Sums of squares for a spin-½ chain with XZ, ZX, YY and X terms

Each site n ∈ ℤ has a spin ½, with Pauli matrices Xₙ, Yₙ, Zₙ, and

H = Σₙ [−XₙZₙ₊₁ − ZₙXₙ₊₁ − 1.5 YₙYₙ₊₁ − 0.25 Xₙ].

Bound the ground-state energy per site, e, by writing H as a constant plus squares.

Bounds are rounded outwards (lower ones down, upper ones up). Gaps come from the printed numbers.

Term by term, e ≥ −3.75. Anticommuting terms do better, with a term shared among its translates where that helps: (−X₁Z₂ − 1.5Y₂Y₃ − 0.25X₂)² = 3.3125 and (−0.5Z₁X₂ − 0.5Z₂X₃)² = 0.5, so e ≥ −√3.3125 − √0.5 ≥ −2.528.

A square A†A has a nonnegative mean, and a Pauli string's lies in [−1, 1]. Write ≃ for equality once summed over translates.
A = 12 − 4Y₁Y₂ − 4X₂Z₃ − 5Z₂X₃ − 4Y₃Y₄ has A†A = 217 − 96Y₁Y₂ − 96X₂Z₃ + 40Y₂Y₃ − 120Z₂X₃ − 96Y₃Y₄ + 32Y₁Y₂Y₃Y₄ ≃ 217 − 96X₁Z₂ − 152Y₁Y₂ − 120Z₁X₂ + 32Y₁Y₂Y₃Y₄.
B = 6X₁Y₂ − 9iY₂Y₃ + 7Z₂Y₃ + 8iY₄Y₅ − 8X₁Y₃ has B†B = 294 − 126X₂ − 112X₁Z₂ − 96Y₂Y₃ − 144Y₂Y₃Y₄Y₅ ≃ 294 − 126X₁ − 112X₁Z₂ − 96Y₁Y₂ − 144Y₁Y₂Y₃Y₄.
The summand of H is then ≃ 0.00827 A†A + 0.00184 B†B − 2.33555 − 0.01816 X₁ − 0.06632 Y₁Y₂ − 0.0076 Z₁X₂ + 0.00032 Y₁Y₂Y₃Y₄, so e ≥ −2.33555 − 0.01816 − 0.06632 − 0.0076 − 0.00032 = −2.42795.

A better choice:
C = 2X₁Y₂ + Y₁Z₂ + Z₂Y₃ − 2X₁Y₃ has C†C = 10 − 4X₁Z₂ − 4Z₁X₂ − 8Y₂Y₃ + 2Y₁Y₃ ≃ 10 − 4X₁Z₂ − 8Y₁Y₂ − 4Z₁X₂ + 2Y₁Y₃.
D = 1 − 10iX₁Y₂ − 2iY₁Z₂ − 9Y₂Y₃ − 8iZ₂Y₃ + 7Y₄Y₅ + 12iX₁Y₃ has D†D = 443 − 144X₂ − 192X₁Z₂ − 40Z₁X₂ − 258Y₂Y₃ + 14Y₄Y₅ + 32Y₁Y₃ − 36Y₁X₂Y₃ − 126Y₂Y₃Y₄Y₅ ≃ 443 − 144X₁ − 192X₁Z₂ − 244Y₁Y₂ − 40Z₁X₂ + 32Y₁Y₃ − 36Y₁X₂Y₃ − 126Y₁Y₂Y₃Y₄.
E = 12 + iX₁Y₂ + iY₁Z₂ − 6Y₂Y₃ − 4X₃Z₄ + Y₃Y₄ − 6Z₃X₄ − 4Y₄Y₅ has E†E = 251 − 2Z₁X₂ − 144Y₂Y₃ − 108X₃Z₄ + 72Y₃Y₄ − 152Z₃X₄ − 96Y₄Y₅ − 12Y₂Y₄ − 8Y₃Y₅ + 12Y₁X₂Y₃ + 48Y₂Y₃Y₄Y₅ ≃ 251 − 108X₁Z₂ − 168Y₁Y₂ − 154Z₁X₂ − 20Y₁Y₃ + 12Y₁X₂Y₃ + 48Y₁Y₂Y₃Y₄.
The summand of H is then ≃ 0.0246 C†C + 0.00174 D†D + 0.00524 E†E − 2.33206 + 0.00056 X₁ − 0.0016 X₁Z₂ + 0.00168 Y₁Y₂ − 0.02504 Z₁X₂ − 0.00008 Y₁Y₃ − 0.00024 Y₁X₂Y₃ − 0.03228 Y₁Y₂Y₃Y₄, so e ≥ −2.39354, after subtracting the sizes of the leftover strings.

Matrix-product states of bond dimension χ give e ≤ −2.096 (χ = 2), −2.142 (χ = 4) and −2.144 (χ = 8 to 32). From its unrounded means, the best has ⟨C†C⟩ = 1.12, ⟨D†D⟩ = 62 and ⟨E†E⟩ = 15.7. With their weights these contribute 0.028 + 0.108 + 0.082 = 0.218 to its excess of about 0.250 over −2.39354, and the leftover strings the rest. The best product state found has −1.519, which puts the correlation energy at about 0.625. Gaps to −2.144 below are fractions of that.

A semidefinite program finds the best squares built from all strings, of limited length, in a window of sites, with leftover terms of H bounded by their size:

most factors | most sites spanned | window | strings | e ≥ | gap | time
1 | 1 | 4 | 13 | −3.50001 | 217% | 0.02 s
1 | 1 | 12 | 37 | −3.50001 | 217% | 0.03 s
2 | 2 | 4 | 40 | −2.366 | 36% | 0.03 s
2 | 2 | 10 | 112 | −2.190 | 7.4% | 0.4 s
2 | 3 | 6 | 100 | −2.227 | 13% | 0.3 s
3 | 3 | 4 | 112 | −2.366 | 36% | 0.2 s
3 | 3 | 6 | 208 | −2.222 | 12% | 2 s
2 | 3 | 10 | 184 | −2.181 | 5.9% | 3 s

So −2.181 ≤ e ≤ −2.144. The lower bound comes from the row (2, 3, 10), by a separate certificate that is not printed. The row (2, 2, 10) falls from −2.190 to −2.231 when the squares may not use Zₙ anywhere, −2.222 without Xₙ, −2.211 without Yₙ, −2.207 without YₙZₙ₊₁, −2.207 without ZₙYₙ₊₁, −2.206 without XₙYₙ₊₁, −2.206 without YₙXₙ₊₁ and −2.193 without XₙXₙ₊₁. Other strings, which it uses no more than these, were not tested.

uncertified mean | best row's optimum | trial state
XₙZₙ₊₁ | 0.546 | 0.558
ZₙXₙ₊₁ | 0.546 | 0.558
YₙYₙ₊₁ | 0.690 | 0.634
Xₙ | 0.212 | 0.311
YₙYₙ₊₂ | 0.428 | 0.330
YₙXₙ₊₁Yₙ₊₂ | −0.009 | −0.051
YₙYₙ₊₁Yₙ₊₂Yₙ₊₃ | 0.625 | 0.512